Grand potential of free fermions on the medial martini lattice with two types of bond at T = 1

The infinite medial martini lattice has sites A to F in each cell (r₁,r₂). With a bare letter meaning cell 0, the bonds of type 1 are the translates of A–B, A–C, B–C, B–D, B–E, C–D, C–F, D–E and D–F; those of type 2 are the translates of A–E(1,−1), A–F(0,−1) and E–F(−1,0). Spinless fermions hop with the one-particle matrix h, whose elements are −2 on type 1 and −1 on type 2, with site energies 0 on A, E, F and 2 on B, C, D measured from the chemical potential. With Boltzmann's constant 1, bound W = 1/2 − T ln 2 − Ω, where Ω is the grand potential per site.

Bounds are rounded outwards (lower ones down, upper ones up), and the gaps between them come from the printed numbers. The factor by which the site weights grow is rounded up to a multiple of 1/2.

Over h's eigenvalues ε, Ω = ⟨ε⟩/2 − T⟨ln 2cosh(ε/2T)⟩. So W is the mean of g(x) = ln cosh((1/2)√x) over the spectrum of x = h². As a sum of T ln(1 + x/ν²) over Matsubara frequencies ν, g has derivatives of alternating sign. The absolute entries of h map the site weights (2, 3, 3, 3, 2, 2) to (16, 26, 26, 26, 16, 16), at most 9 times as much, so x ≤ 81.

Summing the squares in a row of hᵏ gives the diagonal of h²ᵏ.
At A, E and F, h²: 2×2² + 2×1² = 10; h⁴: 10² + 8² + 2×4² + 4×2² + 2×1² = 214; h⁶: 2×44² + 2×19² + 2×16² + 2×8² + 8×4² + 5×2² = 5382; h⁸: 240² + 214² + 2×96² + 4×62² + 2×36² + 2×29² + 8×20² + 10×8² + 8×4² = 145446.
At B, C and D, h²: 5×2² = 20; h⁴: 20² + 8² + 4×2² = 480; h⁶: 2×56² + 2×44² + 40² + 2×8² + 8×4² + 4×2² = 12016; h⁸: 480² + 240² + 4×62² + 2×36² + 8×16² + 12×8² + 8×4² = 308912.

For k = 0, 1, …, the moments mₖ = ⟨xᵏ⟩ begin 1, 15, 347, 8699, 227179, 6109915, 168637515, 4771484859. The means of (81 − x)xᵏ begin 66, 868, 19408, 477440, 12291584, 326265600.

A Gauss, Radau or Lobatto rule replaces the spectrum by a few weighted nodes with the same moments up to order K, fixing none, one or both ends of x's range as nodes. The others are the roots of a polynomial that is orthogonal under the weight which vanishes at those ends. The rule integrates a Hermite interpolant of g, whose remainder has one sign, so rules with a node at 0 give lower bounds and the others upper bounds.
K = 1: Lobatto gives (22/27) g(0) + (5/27) g(81), so W ≥ 0.704.
   Gauss gives g(15), so W ≤ 1.264.
K = 2: Radau gives (122/347) g(0) + (225/347) g(347/15), so W ≥ 1.115.
   Radau gives 0.9728 g(434/33) + (61/2239) g(81) ≈ 1.115 + 0.104, so W ≤ 1.219.
K = 3: Lobatto gives 0.3356 g(0) + 0.6620 g(4852/217) + 0.002444 g(81) ≈ 0 + 1.112 + 0.009, so W ≥ 1.121.
   Gauss, from the roots of 61x² − 1747x + 5038, gives 0.4693 g(3.253) + 0.5307 g(25.39) ≈ 0.1695 + 0.9726, so W ≤ 1.143.
K = 4: Radau, from the roots of 2519x² − 97283x + 789628, gives 0.2590 g(0) + 0.325729 g(11.6026) + 0.41532 g(27.017) ≈ 0 + 0.33961 + 0.79378, so W ≥ 1.1333.
   Radau, from the roots of 32969x² − 916556x + 2359216, gives 0.45105 g(2.8704) + 0.5486 g(24.93) + 0.0003539 g(81) ≈ 0.14553 + 0.99303 + 0.00135, so W ≤ 1.1400.
K = 5: Lobatto, from the roots of 147451x² − 5480232x + 41430112, gives 0.2501 g(0) + 0.30880 g(10.561) + 0.4410 g(26.61) + 5.436×10⁻⁵ g(81) ≈ 0 + 0.29947 + 0.83430 + 0.00021, so W ≥ 1.1339.
   Gauss, from the roots of 51119x³ − 2456083x² + 29825028x − 39798800, gives 0.36421 g(1.5182) + 0.350158 g(17.9335) + 0.285629 g(28.5946) ≈ 0.06514 + 0.50375 + 0.56706, so W ≤ 1.1360.

Gaps are relative to the last row's midpoint, W ≈ 1.14, and some odd K are skipped.
K | W ≥ | W ≤ | gap/W
6 | 1.13492 | 1.13569 | 0.068%
7 | 1.13495 | 1.13513 | 0.016%
8 | 1.135047 | 1.135106 | 0.0052%
10 | 1.1350575 | 1.1350642 | 0.00059%
12 | 1.13505881 | 1.13505937 | 4.9×10⁻⁵%
These rules and 20 exact moments took 0.3 s. The high-temperature series begins 15/8 − 347/192 + 8699/2880 − 3862043/645120 ≈ −2.898, with growing terms from the second on. At K = 8, knowing only x ≤ 162 gives W ≤ 1.135114, and having no ceiling W ≤ 1.135123, which multiply the gap by 1.1 and 1.3.

Now reverse the hopping's sign on the B–D bonds.
At A and F, h²: 2×2² + 2×1² = 10; h⁴: 10² + 2×4² + 4×2² + 2×1² = 150; h⁶: 2×28² + 2×19² + 16² + 8² + 2×6² + 8×4² + 3×2² = 2822.
At B and D, h²: 5×2² = 20; h⁴: 20² + 16² + 2×8² + 4×2² = 800; h⁶: 2×104² + 88² + 76² + 28² + 16² + 2×6² + 8×4² + 2×2² = 36400.
At C, h²: 5×2² = 20; h⁴: 20² + 3×8² + 4×2² = 608; h⁶: 2×88² + 72² + 32² + 2×28² + 2×8² + 8×4² + 4×2² = 23536.
At E, h²: 2×2² + 2×1² = 10; h⁴: 10² + 3×8² + 2×4² + 4×2² + 2×1² = 342; h⁶: 2×76² + 32² + 30² + 2×19² + 8×4² + 4×2² = 14342.
The moments become 1, 15, 475, 19387, 868459, 40260635, …, first differing at m₂. With the same K for both models, it takes K = 3 to prove that this raises Ω, by W ≤ 1.096 against the old bound, W ≥ 1.121.